Free energy of a lattice gas with plaquette interactions

Each site of the infinite square lattice is empty (0) or occupied (1). Every 2×2 block has Boltzmann weight 2 with no particle or one particle; 1 with three particles or four particles; and is otherwise forbidden. Bound κ = lim Z^(1/N), where Z sums these weights on a rectangle of N sites with free boundaries. The free energy per site is −kT ln κ.

Bounds are rounded outwards (lower ones down, upper ones up), and the gaps between them come from the printed numbers.

Let λₙ and μₙ be the growth factors of Z per row on an open strip and on a cylinder, with rows of n sites. Building Z column by column instead uses a matrix S that is symmetric, because the weights are mirror symmetric. Rayleigh's principle for S, with half of a strip as trial vector, gives κ^(n−m) ≥ λₙ/λₘ for odd m < n, and tr Sⁿ gives κⁿ ≤ μₙ for even n (Calkin–Wilf).

Each growth factor is the top eigenvalue of a transfer matrix T. Rows equivalent under spatial symmetry form one class, as do those joined by a slash, which continue alike. Entry (i, j) sums the weights of all rows of class j that can follow one of class i. Rows that are forbidden, or that nothing can follow, are left out.

Strip of 1, on 0, 1: T = [1 1; 1 1], so λ₁ = 2.
Strip of 2, on 00, 01, 11: T = [2 4 0; 2 0 1; 0 2 1] has the characteristic factor x³ − 3x² − 8x + 12, so λ₂ ≈ 4.2217.
Cylinder of 2, joined both ways round, on 00, 01, 11: T = [4 8 0; 4 0 1; 0 2 1] has the characteristic factor x³ − 5x² − 30x + 40, so μ₂ ≈ 8.0954.
Strip of 3, on 000, 001, 010/101, 011, 111: T = [4 8 8 0 0; 4 4 0 2 0; 4 0 0 0 1; 0 2 0 1 1; 0 0 2 2 1] maps (33, 19, 12, 4, 3) to (380, 216, 135, 45, 35), so 135/12 ≤ λ₃ ≤ 35/3. Numerically, λ₃ ≈ 11.427.
Cylinder of 3, on 000, 001, 011, 111: T = [8 24 0 0; 8 0 0 0; 0 0 0 1; 0 0 3 1] has the characteristic factor x² − 8x − 192, so μ₃ = 4 + 4√13 ≈ 18.422.
Strip of 4, on 0000, 0001, 0010, 0011, 0101, 0110, 0111, 1001, 1011, 1111: T = [8 16 16 0 16 0 0 8 0 0; 8 8 8 4 0 0 0 0 4 0; 8 8 0 0 0 0 2 0 0 0; 0 4 0 0 0 2 2 4 0 0; 8 0 0 0 0 0 0 0 0 1; 0 0 0 4 0 0 0 0 0 1; 0 0 2 2 0 0 1 0 1 1; 8 0 0 8 0 0 0 0 0 0; 0 4 0 0 0 0 1 0 0 1; 0 0 0 0 2 1 2 0 2 1], so λ₄ ≈ 30.053.
Cylinder of 4, on 0000, 0001, 0011, 0101, 0111, 1111: T = [16 64 0 32 0 0; 16 16 0 0 4 0; 0 0 8 0 0 0; 16 0 0 0 0 1; 0 4 0 0 1 1; 0 0 0 2 4 1] has the characteristic factor x⁵ − 34x⁴ − 1237x³ + 11186x² − 3104x − 51200, so μ₄ ≈ 53.298.

Each eigenvalue lies between a Rayleigh quotient and the largest ratio (Tv)ᵢ/vᵢ of a positive vector (Collatz–Wielandt), and what follows uses those enclosures unrounded, or the exact values. The table skips some odd n, takes the best m, and gives the least gap so far in ln κ over the estimated entropy, Δ ≈ 0.30 per site.
n | m | κ ≥ | κ ≤ | gap/Δ | time
2 | 1 | 2.1108 | 2.8453 | 99.5% | <0.01 s
3 | 1 | 2.3903 | – | 58% | <0.01 s
4 | 3 | 2.6299 | 2.7020 | 9.0% | <0.01 s
5 | 3 | 2.6706 | – | 3.9% | <0.01 s
6 | 5 | 2.6723 | 2.6887 | 2.0% | <0.01 s
8 | 5 | 2.6827 | 2.6867 | 0.50% | <0.01 s
10 | 7 | 2.68530 | 2.68635 | 0.13% | <0.01 s
12 | 9 | 2.68599 | 2.68628 | 0.036% | 0.02 s
14 | 11 | 2.686187 | 2.686266 | 0.0098% | 0.1 s
15 | 13 | 2.686242 | – | 0.0030% | 0.1 s
16 | 13 | 2.686241 | 2.686263 | 0.0026% | 0.5 s

Parity matters here: λ₃/λ₂ = 2.707 exceeds κ and μ₃^(1/3) = 2.641 is below κ.

Altogether 2.686242 ≤ κ ≤ 2.686263, so 0.9881431 ≤ ln κ ≤ 0.9881511. With all weights raised to the powers 1 ∓ 0.01, μ₁₆ gives κ ≤ 2.667736 and κ ≤ 2.704920. As ln κ is convex in that power, chords to κ ≥ 2.686242 bound its slope, the mean log weight per site: 0.6913 ≤ ⟨ln w⟩ ≤ 0.6930. So the entropy has 0.2951 ≤ ln κ − ⟨ln w⟩ ≤ 0.2969.